Pairing of 52 active spin-½ fermions in an evenly spaced ladder of 10-fold levels: quasi-spin bounds

The model keeps six levels at ε = 0, 1, 2, 3, 4, 5 (in model units), with room for Ω = 5, 5, 5, 5, 5, 5 time-reversed pairs. All 52 spin-½ fermions are paired (seniority 0). With p_j pairs in level j, and S₊ = Σ S_j₊ creating a pair in any state,
H = 2 p₂ + 4 p₃ + 6 p₄ + 8 p₅ + 10 p₆ − G S₊S₋, G = 0.4.
Bound the lowest energy E in this sector.

Bounds are rounded outwards (lower ones down, upper ones up), and the terms that go into them to the safe side. Gaps come from the printed numbers, unless stated otherwise.

The levels are quasi-spins 5/2, 5/2, 5/2, 5/2, 5/2, 5/2, with S_j₊S_j₋ = p_j(Ω_j − p_j + 1). The Fermi sea p = (5, 5, 5, 5, 5, 1) gives E ≤ 110 − 0.4·(5·1 + 5·1 + 5·1 + 5·1 + 5·1 + 1·5) = 98. The total quasi-spin is ≤ 15, so its Casimir gives S₊S₋ ≤ 26·5 = 130 and E ≥ 110 − 0.4·130 = 58. The state φ that attains 130 fills each level to 13/15, and has energy (13/15)·150 − 52 ≤ 78.00.

Schur complement. The state φ draws 26 of 30 places without replacement, so its energy variance is (26·4/29)·[1100/30 − (150/30)²] ≤ 41.84. Orthogonal to φ the quasi-spin is ≤ 14, so S₊S₋ ≤ 25·4 and H ≥ 110 − 0.4·100 = 70. The lower root of (78 − E)(70 − E) = 41.84 gives E ≥ 66.39.

Cauchy–Schwarz. Here the hole ordering S₊S₋ = S₋S₊ + 22 does better. With weights w = 0.117, 0.133, 0.153, 0.18, 0.208, 0.209 of sum 1, S₋S₊ ≤ Σ S_j₋S_j₊/w_j, so H ≥ Σ f_j(p_j) − 8.8 with convex f_j:
f₁ = −(0.4/0.117)(p + 1)(5 − p), increments −10.26, −3.42, 3.42, 10.26, 17.09
f₂ = 2 p − (0.4/0.133)(p + 1)(5 − p), increments −7.02, −1.01, 5.01, 11.02, 17.04
f₃ = 4 p − (0.4/0.153)(p + 1)(5 − p), increments −3.84, 1.39, 6.61, 11.84, 17.07
f₄ = 6 p − (0.4/0.18)(p + 1)(5 − p), increments −0.67, 3.78, 8.22, 12.67, 17.11
f₅ = 8 p − (0.4/0.208)(p + 1)(5 − p), increments 2.23, 6.08, 9.92, 13.77, 17.62
f₆ = 10 p − (0.4/0.209)(p + 1)(5 − p), increments 4.26, 8.09, 11.91, 15.74, 19.57
The 26 smallest increments end at 17.07 (next: 17.09) and give p = (4, 5, 5, 4, 4, 4), so E ≥ −17.095 + 10 + 20 + 12.888 + 22.384 + 30.43 − 8.8 ≥ 69.80.

Two-level pieces. Write H as a sum of five pieces, each with one step of the spectrum and a share of G, so that E is at least the sum of their minima. With q pairs above level k, a piece is tridiagonal in q, for two quasi-spins that Perron–Frobenius makes maximal.
k | piece | quasi-spins | q | lowest ≥
1 | 2 q − 0.028 S₊S₋ | 5/2, 25/2 | 21 to 25 | 38.778
2 | 2 q − 0.068 S₊S₋ | 5, 10 | 16 to 20 | 24.691
3 | 2 q − 0.092 S₊S₋ | 15/2, 15/2 | 11 to 15 | 12.835
4 | 2 q − 0.108 S₊S₋ | 10, 5 | 6 to 10 | 2.195
5 | 2 q − 0.104 S₊S₋ | 25/2, 5/2 | 1 to 5 | −5.733
Piece 1 has diagonal (38.92, 41.312, 43.816, 46.432, 49.16) and off-diagonal −0.028·(√440, √552, √432, √200). Shifted by −38.778, its pivots are 0.142, 0.105, 0.905, 7.28, 10 > 0.
Piece 2 has diagonal (25.88, 28.152, 30.696, 33.512, 36.6) and off-diagonal −0.068·(√680, √972, √912, √560). Shifted by −24.691, its pivots are 1.19, 0.816, 0.500, 0.392, 5.3 > 0.
Piece 3 has diagonal (15.56, 17.008, 18.824, 21.008, 23.56) and off-diagonal −0.092·(√720, √1092, √1092, √720). Shifted by −12.835, its pivots are 2.73, 1.94, 1.22, 0.575, 0.13 > 0.
Summing all five, E ≥ 72.76.

Barta. No off-diagonal element of H is positive, so E is at least the least local energy Hψ/ψ of any ψ > 0. With the amplitude Π x_j^p_j on each placement of the 26 pairs, Hψ/ψ = Σ 2ε_j p_j − G[26 + (Σ p_j/x_j)(Σ (Ω_j − p_j) x_j)]. For x = 1, 0.8886, 0.7772, 0.6658, 0.5544, 0.4429, the five lowest of the 126 fillings p and the highest are
(5, 5, 5, 5, 1, 5): 118 − 0.4·(26 + 37.663·2.2176) ≥ 74.191
(5, 5, 5, 1, 5, 5): 126 − 0.4·(26 + 38.8702·2.6632) ≥ 74.192
(5, 5, 1, 5, 5, 5): 134 − 0.4·(26 + 39.7313·3.1088) ≥ 74.193
(5, 1, 5, 5, 5, 5): 142 − 0.4·(26 + 40.3765·3.5544) ≥ 74.194
(1, 5, 5, 5, 5, 5): 150 − 0.4·(26 + 40.878·4) ≥ 74.195
(3, 5, 5, 5, 5, 3): 130 − 0.4·(26 + 38.3623·2.8858) ≥ 75.317
So E ≥ 74.191.

The projected BCS state (S₁₊ + 0.88 S₂₊ + 0.77 S₃₊ + 0.65 S₄₊ + 0.54 S₅₊ + 0.44 S₆₊)²⁶|0⟩/26! has a squared norm of about 0.000155, the t²⁶ coefficient of (1 + t)⁵ (1 + 0.7744 t)⁵ (1 + 0.5929 t)⁵ (1 + 0.4225 t)⁵ (1 + 0.2916 t)⁵ (1 + 0.1936 t)⁵. It has ⟨p⟩ ≈ 4.71, 4.62, 4.52, 4.34, 4.09, 3.72 and, from unrounded values, Σ 2ε_j⟨p_j⟩ ≤ 123.30428 and ⟨S₊S₋⟩ ≥ 121.80813, so E ≤ 123.30428 − 0.4·121.80813 ≤ 74.5811. Barta's least and greatest local energies Hψ/ψ for a converged ψ > 0 (126 components, 20 ms) give 74.5797 ≤ E ≤ 74.5798, with ⟨p⟩ ≈ 4.71, 4.63, 4.51, 4.35, 4.09, 3.72. That upper bound is a gain of 23.4202 on the sea, of which this projected state misses 0.0056%.

The column G = 0.4 gives the gap from each lower bound above to 74.5798, as a share of that gain. The other two use their own gains, and retuned, unrounded bounds.
method | G = 0.1 | G = 0.4 | G = 1.6 | time
Casimir | 863% | 71% | 14% | <1 ms
Schur | 784% | 35% | 0.39% | <1 ms
Cauchy–Schwarz | 25% | 20% | 14% | 40 ms
two-level pieces | 138% | 7.8% | 0.39% | 0.1 s
Barta | 56% | 1.7% | 0.071% | 60 ms